A four-state model of the dipole moment μ_z of HCCI, bounded by hand

HCCI is linear, in the order H–C–C′–I along z. It has C–H = 1.07 Å, C–C′ = 1.21 Å and C′–I = 2.01 Å. Take the Coulomb Hamiltonian Ĥ of 8 electrons (30 more are frozen) in 8 orbitals: 3π⁴ 4π⁴ of Hartree–Fock (RHF) in def2-TZVP (whose core potential replaces a further 28 electrons, not counted in the labels), and the span of their 4 most occupied MP2 natural virtuals. A is the dipole moment μ_z, Σqz over all charges q, about the centre of nuclear charge (in D).

Keep only the RHF determinant Φ and the normalized parts 3π² → 5π² of ĤΦ, 4π → 5π of AΦ and 3π 4π → 5π² of ĤΦ. In that order, rounding defines a finite model. With rows separated by semicolons, the energy above Φ's, in 0.01 Eh, is
H = [0, 17, 0, 18; 17, 127, 0, −8; 0, 0, 56, −8; 18, −8, −8, 131],
and A = −0.132 + 0.1B, with
B = [0, 0, 68, 0; 0, 92, 0, −86; 68, 0, 71, 21; 0, −86, 21, 117].
Enclose ⟨B⟩ in the lowest eigenvector ψ of H, whose eigenvalue is E₀. Bounds are rounded outwards.

The bounds on s² and 2sΔ, and the second proof's energy U, are rounded up before they are used. Widths and the percentage come from the printed numbers.

Without its first row and column, H has Gershgorin discs that start at 127 − 8 = 119, 56 − 8 = 48 and 131 − 8 − 8 = 115. By interlacing, its second eigenvalue is at least β = 48. The discs of B give −68 ≤ B ≤ 224. A trial vector with mean energy U and variance σ² is within an angle of ψ whose sine s obeys s² ≤ σ²/(σ² + (β − U)²). If B has mean b and variance Δ² in it, splitting ψ along and across it gives b − 2sΔ − s²(b + 68) ≤ ⟨B⟩ ≤ b + 2sΔ + s²(224 − b).

Φ itself has U = b = 0, σ² = 17² + 18² = 613 and Δ² = 68² = 4624. So s² ≤ 613/(613 + 48²) ≈ 0.211, 2sΔ ≤ 62.5, and ⟨B⟩ lies in [−77, 110].

First-order perturbation theory gives (1, −17/127, 0/56, −18/131), and 20 times that rounds to v = (20, −3, 0, −3). Then v·v = 418, Hv = (−105, −17, 24, −9) and Bv = (0, −18, 1297, −93), so U = −2022/418 ≈ −4.83732, σ² = 11971/418 − U² ≈ 5.2391, b = 333/418 ≈ 0.797 and Δ² = 1691182/418 − b² ≈ 4045. So s² ≤ 5.2391/(5.2391 + 52.837²) ≈ 0.00188, 2sΔ ≤ 5.52, and ⟨B⟩ lies in [−5, 7].

Correcting each entry but the first by its residual over H_ii − U gives (20, −3 + 31.5/131.8, −24/60.8, −3 + 23.5/135.8), and 5 times that rounds to v = (100, −14, −2, −14). Then v·v = 10396, Hv = (−490, 34, 0, 94) and Bv = (−136, −84, 6364, −476), so U = −50792/10396 ≈ −4.885725, σ² = 250092/10396 − U² ≈ 0.18625, b = −18488/10396 ≈ −1.778 and Δ² = 40752624/10396 − b² ≈ 3917. So s² ≤ 0.18625/(0.18625 + 52.886²) ≈ 6.66×10⁻⁵, 2sΔ ≤ 1.03, and ⟨B⟩ lies in [−2.9, −0.7].

A second proof needs no gap. If H + λB − L is positive, its mean in ψ gives λ⟨B⟩ ≥ L − E₀ ≥ L − U, with U = −4.8857 from the last v. Each L is just under the lowest eigenvalue of H + λB, found numerically, at the best of 12 round λ of each sign. For λ = 0.005 and L = −4.8967 that matrix is [4.8967, 17, 0.34, 18; 17, 132.3567, 0, −8.43; 0.34, 0, 61.2517, −7.895; 18, −8.43, −7.895, 136.4817]. Eliminating from the last row up, exactly but shown rounded, leaves [2.52276, 18.1118, 1.38124; 18.1118, 131.83601, −0.48765; 1.38124, −0.48765, 60.795], then [2.49137, 18.12288; 18.12288, 131.8321], and finally 2.49137 − 18.12288²/131.8321 ≈ 3×10⁻⁵. All pivots are positive, so ⟨B⟩ ≥ (−4.8967 + 4.8857)/0.005 = −2.2.

For λ = −0.005 and L = −4.8808 that matrix is [4.8808, 17, −0.34, 18; 17, 131.4208, 0, −7.57; −0.34, 0, 60.5258, −8.105; 18, −7.57, −8.105, 135.2958]. Eliminating from the last row up, exactly but shown rounded, leaves [2.48605, 18.00713, 0.7383; 18.00713, 130.99725, −0.45349; 0.7383, −0.45349, 60.04026], then [2.47697, 18.0127; 18.0127, 130.99382], and finally 2.47697 − 18.0127²/130.99382 ≈ 8×10⁻⁵. All pivots are positive, so ⟨B⟩ ≤ (−4.8808 + 4.8857)/(−0.005) = −0.98.

The second proof's interval is 1.8 times narrower than the first proof's best. Together they put ⟨B⟩ in [−2.2, −0.98], and this model's ⟨A⟩ in [−0.352, −0.23] D. Diagonalization (uncertified) gives E₀ = −4.8871, a second eigenvalue of 55.2 against β = 48, and ⟨B⟩ = −1.596, of whose size the width is 76%. With all ¹A₁ states of these orbitals, ⟨A⟩ would be −0.25; the bounds cover neither the truncation nor the rounding.